Three-index conditions on a few orbitals: the aminomethyl radical (H₂CNH₂), (7e, 7o)

The model geometry is Cs, with these bond lengths in Å: C–N 1.39; C–H1, C–H2 1.09; N–H3, N–H4 1.01. Angles: H1–C–N 116°, H3–N–C 116°. Dihedrals: H1–C–N–H3 40°, H2–C–N–H3 −174°. H is the Coulomb Hamiltonian of 7 electrons in the 7 natural orbitals of a ²A′ CASSCF/def2-SVP solution, with 5 inner orbitals (4 a′, 1 a″) kept full. This finite model is defined by its integrals in double precision, and its lower bounds say nothing about the continuum.

Orbitals (Cs labels; main atomic weights):
1 (a′): σ(C–N); N 2p 54%, C 2p 31%
2 (a′): σ(N–H); N 2p 50%, H3/H4 1s 30%
3 (a″): σ(N–H); N 2p 60%, H3/H4 1s 39%
4 (a′): π*(C–N); C 2p 79%, N 2p 13%
5 (a′): σ*(N–H); H3/H4 1s 44%, N 2s 25%, non-valence 18%
6 (a″): σ*(N–H); H3/H4 1s 56%, N 2p 34%
7 (a′): σ*(C–N); N 2p 32%, C 2p 30%, non-valence 13%

The determinant Φ with occupations |2221000⟩ and unpaired spins up lies at −94.5181 hartree. E is H's lowest doublet eigenvalue, in millihartree (mEh) from there, and −E will be called the correlation energy. On which orbitals must T1 and T2′ be imposed to mend the DQG lower bound?

Energy bounds are rounded outwards (lower ones down, upper ones up). The gaps and percentages that follow come from the printed numbers.

⟨H⟩ is linear in the one- and two-electron density matrices (the moments), so its minimum under conditions that every state obeys is a lower bound, here certified in interval arithmetic. The minimizing moments are called the optimum. With annihilators a, occupations n = a†a and their total N, ⟨B†B⟩ ≥ 0 for any linear combination B of monomials aa (D), a†a† (Q) or a†a (G). For aaa (T1) or a†aa (T2), the three-electron terms cancel in ⟨B†B + BB†⟩ ≥ 0. T2′ is ⟨B†B + CC†⟩ ≥ 0, where C is of type a†aa and B adds single annihilators to it. With S_z = S = 1/2, the sum rules are ⟨X(N↑ − 4)⟩ = ⟨X(N↓ − 3)⟩ = ⟨XS₊⟩ = 0 for X = 1 or a†a.

Full CI (404 ²A′ functions) gives a state Ψ with the leading weights |2221000⟩ 0.971, |2111110⟩ 0.0063, |2201020⟩ 0.0041, |0221002⟩ 0.0038, |2021200⟩ 0.0035, |1211011⟩ 0.0026 and occupations 1.983, 1.980, 1.980, 1.001, 0.021, 0.019, 0.017. Ψ proves E ≤ −70.2361 and is numerically exact, so a lower bound's gap to that is its own slack. DQG gives E ≥ −74.38 in 0.6 s, a gap of 4.1439 mEh, or 5.9% of the correlation energy.

Restricted to k orbitals, T1 and T2′ are matrices with one row for each operator, or C(2k,3) + 2k C(2k,2) + 2k rows. The DQG optimum, with (uncertified) occupations 1.980, 1.978, 1.978, 1.001, 0.022, 0.021, 0.019, violates them by over 10⁻⁵ on 0 of the 21 pairs, 12 of the 35 triples and 30 of the 35 quadruples of orbitals. An eigenvalue is the least value of a condition's mean square over B with coefficients of norm 1. Each line below adds the conditions on one of the most violated sets to DQG, or on all sets of a size at once, as separate matrices.
orbitals | rows | lowest eigenvalue | E ≥ | DQG gap closed
{2,3,6} | 116 | −0.0010 | −74.33 | 1.2%
{3,5,6} | 116 | −0.00096 | −74.31 | 1.7%
{2,5,6} | 116 | −0.00073 | −74.35 | 0.7%
{2,3,5,6} | 288 | −0.0021 | −74.05 | 8.0%
{1,2,5,7} | 288 | −0.0019 | −74.03 | 8.4%
{2,3,5,7} | 288 | −0.0013 | −74.31 | 1.7%
{1,2,3,6} | 288 | −0.0012 | −74.31 | 1.7%
all pairs | 672 | – | −74.38 | 0%
all triples | 4060 | – | −74.23 | 3.6%

Now grow the best of those quadruples, 1 [σ(C–N)], 2 [σ(N–H)], 5 [σ*(N–H)] and 7 [σ*(C–N)], by adding each time the orbital that exposes the lowest eigenvalue. The DQG optimum violates T1 on the set. Take B₁ = a₇↑a₁↓a₁↑ and B₂ = a₇↑a₂↓a₁↑ (braces are anticommutators).
rounded mean of | Ψ | DQG
{B₁†, B₁} = n₁↑n₁↓n₇↑ + (1−n₁↑)(1−n₁↓)(1−n₇↑) = 1 − n₁↑ − n₁↓ − n₇↑ + n₁↑n₁↓ + n₁↑n₇↑ + n₁↓n₇↑ | 0.00121 | 0.00123
{B₂†, B₂} = n₁↑n₂↓n₇↑ + (1−n₁↑)(1−n₂↓)(1−n₇↑) | 0.00097 | 0.00053
{B₁†, B₂} = [n₁↑n₇↑ − (1−n₁↑)(1−n₇↑)]a†₁↓a₂↓ = −(1 − n₁↑ − n₇↑)a†₁↓a₂↓ | 0.00060 | 0.00115
In the last column the cross term's size exceeds the Cauchy–Schwarz limit √(0.00123×0.00053) = 0.00081. For B = B₁ − B₂, ⟨B†B + BB†⟩ = 0.00123 + 0.00053 − 2×0.00115 = −0.00054, against 0.00098 in Ψ.
The DQG optimum violates T2′ on the set. Take B₁ = a†₂↓a₇↑a₁↑ and B₂ = a†₁↓a₇↑a₁↑.
rounded mean of | Ψ | DQG
{B₁†, B₁} = n₁↑(1−n₂↓)n₇↑ + (1−n₁↑)n₂↓(1−n₇↑) = n₂↓ − n₁↑n₂↓ + n₁↑n₇↑ − n₂↓n₇↑ | 0.00110 | 0.00126
{B₂†, B₂} = n₁↑(1−n₁↓)n₇↑ + (1−n₁↑)n₁↓(1−n₇↑) | 0.00085 | 0.00056
{B₁†, B₂} = −[n₁↑n₇↑ − (1−n₁↑)(1−n₇↑)]a†₁↓a₂↓ = (1 − n₁↑ − n₇↑)a†₁↓a₂↓ | −0.00060 | −0.00115
In the last column the cross term's size exceeds the Cauchy–Schwarz limit √(0.00126×0.00056) = 0.00084. For B = B₁ + B₂, ⟨B†B + BB†⟩ = 0.00126 + 0.00056 − 2×0.00115 = −0.00048, against 0.00075 in Ψ. With 288 rows on {1,2,5,7} (0.9 s), E ≥ −74.03: 8.4% of the DQG gap is closed.

Adding orbital 3, 4 or 6 would expose an eigenvalue of −0.0011, −0.0013 or −0.0013, so 4 [π*(C–N)] is next. The previous optimum violates T1 on the enlarged set. Take B₁ = a₅↓a₅↑a₄↓, B₂ = a₇↓a₄↑a₂↓ and B₃ = a₄↓a₄↑a₂↓, with {B₁†, B₂} = 0.
rounded mean of | Ψ | optimum
{B₁†, B₁} = n₄↓n₅↑n₅↓ + (1−n₄↓)(1−n₅↑)(1−n₅↓) = 1 − n₄↓ − n₅↑ − n₅↓ + n₄↓n₅↑ + n₄↓n₅↓ + n₅↑n₅↓ | 0.98272 | 0.98393
{B₂†, B₂} = n₂↓n₄↑n₇↓ + (1−n₂↓)(1−n₄↑)(1−n₇↓) | 0.00696 | 0.00719
{B₃†, B₃} = n₂↓n₄↑n₄↓ + (1−n₂↓)(1−n₄↑)(1−n₄↓) | 0.00124 | 0.00129
{B₁†, B₃} = [n₄↓ + (1−n₄↓)]a†₅↑a†₅↓a₄↑a₂↓ = a†₅↑a†₅↓a₄↑a₂↓ | 0.02026 | 0.02565
{B₂†, B₃} = [n₂↓n₄↑ − (1−n₂↓)(1−n₄↑)]a†₇↓a₄↓ = −(1 − n₂↓ − n₄↑)a†₇↓a₄↓ | −0.00222 | −0.00259
For B = B₁ − 9B₂ − 27B₃, the last column gives ⟨B†B + BB†⟩ = 0.98393 + 81×0.00719 + 729×0.00129 − 54×0.02565 − 486×0.00259 = −0.13711, against 0.27748 in Ψ.
The previous optimum violates T2′ on the enlarged set. Take B₁ = a†₄↓a₄↑a₁↑, B₂ = a†₂↓a₅↑a₁↑, B₃ = a†₁↓a₅↑a₁↑ and B₄ = a†₁↓a₇↑a₁↑.
rounded mean of | Ψ | optimum
{B₁†, B₁} = n₁↑n₄↑(1−n₄↓) + (1−n₁↑)(1−n₄↑)n₄↓ = n₄↓ + n₁↑n₄↑ − n₁↑n₄↓ − n₄↑n₄↓ | 0.98952 | 0.98874
{B₂†, B₂} = n₁↑(1−n₂↓)n₅↑ + (1−n₁↑)n₂↓(1−n₅↑) | 0.01108 | 0.01246
{B₃†, B₃} = n₁↑(1−n₁↓)n₅↑ + (1−n₁↑)n₁↓(1−n₅↑) | 0.00347 | 0.00350
{B₄†, B₄} = n₁↑(1−n₁↓)n₇↑ + (1−n₁↑)n₁↓(1−n₇↑) | 0.00085 | 0.00079
{B₁†, B₂} = −[n₁↑ + (1−n₁↑)]a†₂↓a†₄↑a₅↑a₄↓ = −a†₂↓a†₄↑a₅↑a₄↓ | 0.00674 | 0.00906
{B₁†, B₃} = −[n₁↑ + (1−n₁↑)]a†₁↓a†₄↑a₅↑a₄↓ = −a†₁↓a†₄↑a₅↑a₄↓ | −0.00132 | −0.00345
{B₁†, B₄} = −[n₁↑ + (1−n₁↑)]a†₁↓a†₄↑a₇↑a₄↓ = −a†₁↓a†₄↑a₇↑a₄↓ | 0.00928 | 0.01600
{B₂†, B₃} = −[n₁↑n₅↑ − (1−n₁↑)(1−n₅↑)]a†₁↓a₂↓ = (1 − n₁↑ − n₅↑)a†₁↓a₂↓ | −0.00020 | 0.00012
{B₂†, B₄} = −[n₁↑ + (1−n₁↑)]a†₁↓a†₅↑a₇↑a₂↓ = −a†₁↓a†₅↑a₇↑a₂↓ | −0.00181 | −0.00247
{B₃†, B₄} = [n₁↑(1−n₁↓) − (1−n₁↑)n₁↓]a†₅↑a₇↑ = (n₁↑ − n₁↓)a†₅↑a₇↑ | 0.00049 | 0.00069
For B = B₁ − 8B₂ + 8B₃ − 36B₄, the last column gives ⟨B†B + BB†⟩ = 0.98874 + 64×0.01246 + 64×0.00350 + 1296×0.00079 − 16×0.00906 − 16×0.00345 − 72×0.01600 − 128×0.00012 − 576×0.00247 − 576×0.00069 = −0.15366, against 0.92600 in Ψ. With 580 rows on {1,2,4,5,7} (1.9 s), E ≥ −73.24: 28% of the DQG gap is closed.

Adding orbital 3 or 6 would expose an eigenvalue of −0.0012 or −0.0015, so 6 [σ*(N–H)] is next. The previous optimum violates T1 on the enlarged set. Take B₁ = a₆↑a₅↑a₁↑ and B₂ = a₇↑a₆↑a₁↑.
rounded mean of | Ψ | optimum
{B₁†, B₁} = n₁↑n₅↑n₆↑ + (1−n₁↑)(1−n₅↑)(1−n₆↑) = 1 − n₁↑ − n₅↑ − n₆↑ + n₁↑n₅↑ + n₁↑n₆↑ + n₅↑n₆↑ | 0.00708 | 0.00790
{B₂†, B₂} = n₁↑n₆↑n₇↑ + (1−n₁↑)(1−n₆↑)(1−n₇↑) | 0.00083 | 0.00018
{B₁†, B₂} = −[n₁↑n₆↑ − (1−n₁↑)(1−n₆↑)]a†₅↑a₇↑ = (1 − n₁↑ − n₆↑)a†₅↑a₇↑ | −0.00193 | −0.00203
In the last column the cross term's size exceeds the Cauchy–Schwarz limit √(0.00790×0.00018) = 0.00119. For B = B₁ + 3B₂, ⟨B†B + BB†⟩ = 0.00790 + 9×0.00018 − 6×0.00203 = −0.00266, against 0.00297 in Ψ.
The previous optimum violates T2′ on the enlarged set. Take B₁ = a†₅↑a₆↓a₂↓ and B₂ = a†₆↑a₅↓a₂↓.
rounded mean of | Ψ | optimum
{B₁†, B₁} = n₂↓(1−n₅↑)n₆↓ + (1−n₂↓)n₅↑(1−n₆↓) = n₅↑ − n₂↓n₅↑ + n₂↓n₆↓ − n₅↑n₆↓ | 0.0101 | 0.0104
{B₂†, B₂} = n₂↓n₅↓(1−n₆↑) + (1−n₂↓)(1−n₅↓)n₆↑ | 0.0019 | 0.0008
{B₁†, B₂} = −[n₂↓ + (1−n₂↓)]a†₆↑a†₆↓a₅↓a₅↑ = −a†₆↑a†₆↓a₅↓a₅↑ | −0.0030 | −0.0036
In the last column the cross term's size exceeds the Cauchy–Schwarz limit √(0.0104×0.0008) = 0.0029. For B = B₁ + 3B₂, ⟨B†B + BB†⟩ = 0.0104 + 9×0.0008 − 6×0.0036 = −0.0040, against 0.0092 in Ψ. With 1,024 rows on {1,2,4,5,6,7} (3.1 s), E ≥ −72.78: 39% of the DQG gap is closed.

Orbital 3 [σ(N–H)] comes last. With 1,652 rows on {1,2,3,4,5,6,7} (7.9 s), E ≥ −70.3675: 97% of the DQG gap is closed, and 0.1314 mEh (0.19% of the correlation energy) is left.